Local-energy lower bounds in the M = 0⁻ sector of charges −2, −1, +3 with masses 4, 1, 12 in a plane

Particles 1, 2 and 3 have charges −2, −1, +3 and masses 4, 1, 12, and move in a continuous plane, with 1/r potentials. With ħ = 1,
H = p₁²/8 + p₂²/2 + p₃²/24 − 6/r₁ − 3/r₂ + 2/r₁₂,
where r₁ and r₂ are measured from particle 3 and p₃ = −p₁ − p₂.
The M = 0⁻ sector has angular momentum 0 and odd parity under reflection. It has no s orbitals, so its continuum starts at E∞ = −24, the 2p energy of the pair (1, 3), whose reduced mass is 3. Bound the bottom E₁ of its spectrum from below without knowing any higher level, with gaps relative to the binding energy B = E∞ − E₁.

Bounds and the final range are rounded outwards (lower ends down, upper ends up). Gaps come from the printed numbers.

Barta's inequality. Every function of the sector is A times a function of r₁, r₂, r₁₂, with A = x₁y₂ − y₁x₂. Take φ = N exp(−S) with N = A, which needn't be normalizable. Writing ψ = φf gives ⟨H⟩ = ∫ |φ|² Σᵢ|∇ᵢf|²/(2mᵢ) + ⟨Hφ/φ⟩, so E₁ is at least the infimum of the local energy Hφ/φ = V + Σᵢ(ΔᵢS − |∇ᵢS|² + 2∇ᵢS·∇ᵢN/N)/(2mᵢ), as the kinetic energy annihilates N. The poles of the potential V cancel if S's slope in each distance is exactly that pair's reduced mass times its attraction, divided by ½ (in a plane) plus the order of N's zero where that pair meets, here 3 × 6/1.5, (12/13) × 3/1.5 and −0.8 × 2/1.5. That gives S₀ = 12r₁ + (24/13)r₂ − (16/15)r₁₂ and, with θᵢ the angle at particle i,
Hφ/φ = −15536/585 + 3.2 cos θ₁ + (128/65) cos θ₂ − (24/13) cos θ₃.
This is least on a straight line, since a stationary triangle would need all three cosines' coefficients to share a strict sign. With particle 1, 2 or 3 in the middle it is −17336/585, −15896/585 or −11432/585, so E₁ ≥ −17336/585. Dropping the repulsion and p₃² gives −34, which is worse. From above, 111 Hylleraas terms give E₁ ≤ −24.211196, which sets the scale B ≈ 0.2112.

Cubic corrections. Take S = S₀ + P/(ℓ² + r₁² + r₂²) with ℓ = 0.2, where the cubic P leaves those slopes unchanged wherever two particles meet. Hφ/φ is concave in P, so the best P solves a convex problem. Its terms were dropped one at a time, always the one least missed on a sample of triangles. The table admits them in the reverse order, and gives the best bound so far:
term added | E₁ ≥ | gap/B
r₂(r₁² − r₁₂²) | −17336/585 | 26
r₂² | −28.65 | 21
r₁³ | −26.09 | 8.9
r₁² | −25.203 | 4.7
r₂³ | −24.771 | 2.7
[r₁r₂(r₁ + r₂ − r₁₂) + r₁₂(r₁² + r₂²)/2] | −24.653 | 2.1
r₁₂³ | −24.435 | 1.1
r₁(r₂² − r₁₂²) | −24.352 | 0.67
r₁₂² | −24.337 | 0.60
r₁₂(r₁² − r₂²) | −24.337 | 0.60
With all the terms, ℓ = 0.5 gives −24.388, ℓ = 1 gives −24.705 and ℓ = 3 gives −25.88.

Certificates. Clearing denominators turns Hφ/φ − E into a polynomial of degree 11, and its Bernstein coefficients are checked to be nonnegative on boxes of size and shape that cover all triangles, however large. With P's coefficients rounded, which can cost a little,
P = 0.12r₂² − 1.5r₁³ − 0.82r₂(r₁² − r₁₂²) proves E₁ ≥ −26.12;
P = 2.728r₁² + 1.285r₂² − 5.157r₁³ − 0.7209r₂(r₁² − r₁₂²) proves E₁ ≥ −25.203;
P = 0.784r₁² + 0.526r₂² − 1.74r₁³ − 0.806r₂³ − 0.285r₁₂³ − 0.964r₂(r₁² − r₁₂²) + 0.392[r₁r₂(r₁ + r₂ − r₁₂) + r₁₂(r₁² + r₂²)/2] proves E₁ ≥ −24.437. On a few triangles, the local energy of S₀ compares as follows with that for the last P, whose three parts use the unrounded slopes:
r₁, r₂, r₁₂ | Hφ/φ for S₀ | S's three slopes | V | terms linear in S | quadratic term | Hφ/φ
0.07, 0.14, 0.07 | −29.63 | 12.8, 2.76, −0.824 | −78.571 | 100.824 | −35.217 | −12.964
0.07, 0.14, 0.21 | −19.54 | 12.7, 3.21, −0.758 | −97.62 | 119.93 | −24.42 | −2.11
0.07, 0.35, 0.42 | −19.54 | 11.9, 1.66, −0.183 | −89.524 | 89.487 | −22.793 | −22.830
0.14, 0.07, 0.07 | −27.17 | 12.8, 2.37, −0.970 | −57.1429 | 73.5269 | −32.8535 | −16.4695
0.14, 0.21, 0.28 | −22.17 | 12.0, 2.45, −0.611 | −50.0000 | 53.9882 | −24.1246 | −20.1364
0.14, 0.7, 0.7 | −24.49 | 11.8, 0.959, 0.00181 | −44.29 | 43.80 | −23.85 | −24.34
0.21, 0.28, 0.35 | −23.06 | 11.3, 2.08, −0.543 | −33.57 | 33.22 | −22.10 | −22.45
0.35, 0.14, 0.28 | −25.41 | 10.7, 2.26, −0.972 | −31.429 | 33.541 | −22.205 | −20.093

What holds the cubic bound down at ℓ = 0.2. The dual optimum (uncertified) is a distribution over the triangles where Hφ/φ is least. Each row merges nearby triangles and shows the heaviest:
weight | r₁, r₂, r₁₂
73% | infinitely large, as ≈ 0 : 1.00 : 1.00 (flat)
21% | 0.155, 0.504, 0.565
4% | 0.135, 0.383, 0.248 (flat)
2% | infinitely large, as 1.00 : 1.00 : ≈ 0 (flat)
< 1% | all others

Higher degrees. Take S = S₀ + P/(ℓ² + r₁² + r₂²)ⁿ, with P of degree 2n + 1 and ℓ from a coarse scan:
n | coefficients | ℓ | E₁ ≥ | gap/B | seconds
1 | 10 | 0.2 | −24.337 | 0.60 | 1
2 | 40 | 0.2 | −24.21511 | 0.019 | 10
3 | 98 | 0.3 | −24.211841 | 0.0031 | 70
So −24.211841 ≤ E₁ ≤ −24.211196. The binding energy lies between 0.211196 and 0.211841.